A moment bootstrap for the Kondo lattice model on the dice lattice at n = 1

Spin-½ electrons move on an infinite two-dimensional lattice with sites A, B and C in each cell. Each site i also has a localized spin ½, labelled i′. Each cell's bonds, with the far end's cell offset in brackets, are A–B, B–A(1,0), C–A(1,0), B–A(0,1), C–A(0,1), C–A(1,1). Coordination numbers are 6 for A, and 3 for B and C.

  H = −Σ_bonds t T_ij + Σ_sites J_K S_i·S_i′,

with T_ij = Σ_σ (c†_iσ c_jσ + h.c.), q_i = n_i − 1 and S_i the spin at i. Here t = 1 and J_K = −4. There is n = 1 electron per site, and e is the ground-state energy per site. Which families of operators raise the lower bound on e most?

Bounds on e are rounded outwards (lower ones down, upper ones up). Gaps and percentages come from the rounded bounds.

For any operators O_a, the matrix ⟨O_a† O_b⟩ is positive semidefinite. The expectation values (moments) of a ground state averaged over the symmetries of H, particle–hole included, obey this. So the least energy of all symmetric moments that do, and that have the given density, is a lower bound, which a sum of squares certifies. Sites are named by position, so B10 is site B of cell (1,0). The equations of motion
  [c↑(A11), H] = −[c↑(C00) + c↑(B01) + c↑(C01) + c↑(B10) + c↑(C10) + c↑(B11)] − 2(S(A11′)·σ c(A11))↑,
  [c↑(B00), H] = −[c↑(A00) + c↑(A01) + c↑(A10)] − 2(S(B00′)·σ c(B00))↑
suggest which O to try, with σ the Pauli matrices.

Positive density matrices on single bonds, kept throughout, give e ≥ −4.2474. At that optimum the amplitudes g = ⟨c†_i↑ c_j↑⟩ around the unprimed orbital of site A have Σg² = 6 × 0.4796² ≈ 1.380, above Pauli's limit ⟨n↑⟩(1 − ⟨n↑⟩) = 0.500 × 0.500 ≈ 0.250. Operators are taken from windows: those of radius 0 to 3, counted in bonds, around the site A00 hold 1, 7, 13 and 31 sites. Taking as O every c_i and c†_i in the largest window gives −2.4620. That optimum has Σg² = 6 × 0.189² ≈ 0.214. The orbital is empty, spin up, spin down or doubly occupied with probabilities 0.0248, 0.4752, 0.4752 and 0.0248, for which Cauchy–Schwarz allows 0.4752(√0.0248 + √0.0248)² ≈ 0.047, so no state has these moments. Adding b_iσ = (2n_i,−σ − 1)c_iσ and S_i′ c_i gives −2.1157. With windows of radius 0, 1, 2 and 3 this bound is −4.2474, −2.3174, −2.1873 and −2.1157.

Upper bounds come from trial states. Uncorrelated sites, filled at random so as to minimize just the on-site terms, have energy −1. A Fermi sea among frozen local spins (a net spin of 0.33 per site) gives e ≤ −1.9898. Separate strips holding 7/9 of the bonds, in matrix-product states of bond dimension 50, give e ≤ −1.8565. A gap is the distance from a lower bound to −1.9898, relative to the energy −1 + 1.9898 = 0.9898 gained over the uncorrelated sites.

Each round now tries every remaining family and keeps the best. One-site operators fill the window of radius 2, and the others that of radius 1, which has 6 bonds. Here a pair i, j is a bond; a triple i, j, k is any three connected sites; l is two bonds from i. Adjoints and all spin components are included, and an index may be primed. A ground state also has ⟨[H, O]⟩ = 0, which is tried for number-conserving O of low degree whose equation needs no new moments. Trials above a size limit were skipped. Each entry is the rise of the rounded lower bound, in percent of the distance 0.1259 from −2.1157 to the upper bound, and 0 stands for anything under 0.05.
family | new moments at first | round 1 | round 2 | round 3 | round 4 | round 5 | round 6
{n_i, n_i², S_i S_i′, S_i, c†_i c_j} | 103 | 0 | 0 | 0.1 | 0 | 0.3 | kept
{c_i c_i, c_i c_j} | 14 | 0 | 0 | 0.1 | 0 | 0 | 0
q_i c_j | 54 | 0.2 | 0.3 | 0.2 | 0.2 | 0.2 | 0.1
S_i c_j | 155 | 3.2 | 7.3 | kept | kept | kept | kept
c†_i c_j c_j | 54 | 0.2 | 0.2 | 0.2 | 0.2 | 0.1 | 0.1
S_i S_j | 39 | 0 | 0 | 2.7 | 2.0 | kept | kept
S_i b_j | 155 | 1.3 | 2.7 | 2.7 | kept | kept | kept
c†_i c_j c_k | 532 | 0 | 0 | not tried | not tried | not tried | not tried
S_i c_l | 193 | 8.4 | kept | kept | kept | kept | kept
⟨[H, O]⟩ = 0 | 0 | 0 | 0.1 | 0.1 | 0.1 | 0 | 0.1
Once S_i c_l is in, the gain from S_i c_j grows from 3.2% to 7.3%. Once S_i c_j is in, the gain from S_i S_j grows from 0% to 2.7%.

In the ladder each row adds to those above it. The last columns are some uncertified means at one optimum. Sums and limits use their unrounded values.
added | moments | largest matrix | seconds for this solve alone | lower bound | gap | S_i·S_i′ on A | S_i·S_i′ on B and C | T_ij | Σg² | its Cauchy–Schwarz limit
bonds only | 33 | 10 | <0.1 | −4.2474 | 228% | 0.103 | 0.103 | 1.918 | 1.380 | 0.248
c_i | 38 | 31 | <0.1 | −2.4620 | 48% | 0.238 | 0.238 | 0.756 | 0.214 | 0.047
{b_i, S_i′ c_i} | 99 | 93 | 0.1 | −2.1157 | 13% | 0.134 | 0.199 | 0.703 | 0.185 | 0.243
S_i c_l | 292 | 153 | 0.7 | −2.1051 | 12% | 0.137 | 0.196 | 0.700 | 0.184 | 0.242
S_i c_j | 469 | 177 | 1 | −2.0959 | 11% | 0.131 | 0.193 | 0.703 | 0.186 | 0.244
S_i b_j | 717 | 201 | 3 | −2.0925 | 10% | 0.129 | 0.192 | 0.704 | 0.186 | 0.244
S_i S_j | 738 | 201 | 3 | −2.0900 | 10% | 0.129 | 0.192 | 0.704 | 0.186 | 0.244
{n_i, n_i², S_i S_i′, S_i, c†_i c_j} | 904 | 201 | 4 | −2.0896 | 10% | 0.128 | 0.192 | 0.704 | 0.186 | 0.244
q_i c_j | 981 | 213 | 3 | −2.0895 | 10% | 0.127 | 0.192 | 0.704 | 0.186 | 0.244
all the others at once | 1683 | 315 | 16 | −2.0885 | 10% | 0.127 | 0.192 | 0.704 | 0.186 | 0.244
A spin with six neighbours has Σ_j S_i·S_j ≥ −2. In the row 'c_i', the unprimed orbital of site A holds a spin with probability 0.950, which allows −1.900, yet the sum is −2.889. The later rows respect this to 0.01 on that orbital.

From the bound −2.0895 after round 6, leaving out c_i costs 0.1876; {b_i, S_i′ c_i} costs 0.1813; S_i c_l costs 0.0154; S_i c_j costs 0.0072; S_i S_j costs 0.0027; S_i b_j costs 0.0024; {n_i, n_i², S_i S_i′, S_i, c†_i c_j} costs 0.0003; q_i c_j costs 0.0001.

The gap 0.0987 of the best bound splits among the terms of H by the difference of their uncertified means:
term | coefficient per site | mean in the bound | in the best trial state | part of the gap
S_i·S_i′ on A | −4/3 | 0.127 | 0.116 | 0.015
S_i·S_i′ on B and C | −8/3 | 0.192 | 0.183 | 0.024
T_ij | −2 | 0.704 | 0.674 | 0.060

Result: −2.0885 ≤ e ≤ −1.9898, a gap of 10%.